Spin-polarized electrons in a Landau level at ν = 4/9 with V₁ and V₃ repulsion: bounds in the thermodynamic limit

Spin-polarized electrons are restricted to a Landau level of the infinite plane, at filling ν = 4/9. Pairs of relative angular momentum m have the energies V₁ = 1 and V₃ = 0.75, and the others none. The magnetic length is 1. Bound e, the least energy per particle of a translation-invariant state.

Bounds are rounded outwards (lower ones down, upper ones up). Gaps come from the printed numbers.

Uniform Hartree–Fock has e₀ = 2ν Σ V_m = 14/9. Fourier components b_G of the local filling add Σ b_G² U(G)/(2ν), where U = 4 Σ V_m L_m(G²) exp(−G²/2) = (7 − 13 G² + (9/2) G⁴ − (1/2) G⁶) exp(−G²/2). These periodic states (the crystals are triangular), averaged over translations, bound e from above. Each shows its first shells with |b_G| > 0.002, with U at the unrounded G, and r collects the other shells and the rounding.
Stripes of wave number 1.25, G ≈ 1.25, 2.50, 3.75: e₀ + (9/8)·[2·0.313²·(−1.938) + 2·0.054²·(−0.902) + 2·0.092²·(−0.598) + r] ≤ 1.110, with r ≈ −0.001.
Electron crystal, G ≈ 1.80, 3.11, 3.59: e₀ + (9/8)·[6·0.197²·(−0.976) + 6·0.045²·(−1.192) + 6·0.010²·(−0.767) + r] ≤ 1.283, with r ≈ −0.0008.
Two-electron bubbles, G ≈ 1.27, 2.20, 2.54: e₀ + (9/8)·[6·0.177²·(−1.946) + 6·0.027²·(−0.639) + 6·0.055²·(−0.946) + r] ≤ 1.086, with r ≈ −0.032.
Three-electron bubbles, G ≈ 1.04, 1.80, 2.07: e₀ + (9/8)·[6·0.173²·(−1.399) + 6·0.036²·(−0.976) + 6·0.058²·(−0.635) + r] ≤ 1.225, with r ≈ −0.023.

The pair projector on m has the Fourier transform 4π L_m(q²) exp(−q²/2), with Laguerre's L_m. A positive-definite interaction costs at least its Hartree energy less its self-energy, which for that projector is ν − (−1)^m per particle. Pairs with even m don't occur, so their energies can be changed freely, and the others can be lowered. So use any pair energies w_m with w_m ≤ V_m for odd m and P(x) = Σ w_m L_m(x) ≥ 0 for x = q² ≥ 0. Then e ≥ −(5/9) Σ_even w_m + (13/9) Σ_odd w_m.
With w₀, …, w₄ = 1.882, 1, 0.77, 0.416, 0.209, Σ w_m L_m(x) = 4.277 − 4.624 x + 3.272 x²/2! − 1.252 x³/3! + 0.209 x⁴/4!. An exact root count shows P ≥ 0, with local minima of 0.00099 at q ≈ 1.51 and 0.0052 at q ≈ 3.11. So e ≥ (−5/9)·2.861 + (13/9)·1.416 ≥ 0.455.

The table gives the best such bound, with w_m to six places, as more m are used, so its rows are separate certificates that can beat the more coarsely rounded working above. It also describes the dual optimum (uncertified): the rings where P = 0, which carry all its structure factor, and its pairs per particle in each channel, which would be 8/9 without correlations.
m ≤ | e ≥ | gap | first rings, q | pairs, m = 1, 3, … | time
0 | 0.000 | 231% | – | – | 8 ms
2 | 0.000 | 231% | – | – | 0.1 s
4 | 0.456 | 134% | 1.51, 3.11 | 0.46, 0 | 0.5 s
6 | 0.456 | 134% | 1.51, 3.11 | 0.46, 0, 3.07 | 0.4 s
8 | 0.456 | 134% | 1.51, 3.11 | 0.46, 0, 3.06, 0.44 | 0.5 s
12 | 0.491 | 127% | 1.48, 2.81, 3.25 | 0.49, 0, 2.73, 0.57 | 0.4 s
20 | 0.503 | 124% | 1.47, 2.89, 3.39 | 0.50, 0, 2.59, 0.85 | 0.6 s
32 | 0.504 | 124% | 1.46, 2.87, 3.11 | 0.50, 0, 2.58, 0.85 | 1 s
So 0.504 ≤ e ≤ 1.086, with the lower bound from the row m ≤ 32, whose own certificate isn't printed. Gaps are shares of e₀ − 1.086 ≈ 0.47, and include the trial state's error.

Other fillings, with m ≤ 20:
ν | e ≥ | e ≤ | best state tried
1/6 | 0.000 | 0 | Laughlin 1/5 with quasiholes
1/4 | 0.000 | 0.234 | electron crystal
1/3 | 0.062 | 0.661 | two-electron bubbles
2/5 | 0.320 | 0.894 | two-electron bubbles
1/2 | 0.746 | 1.344 | two-electron bubbles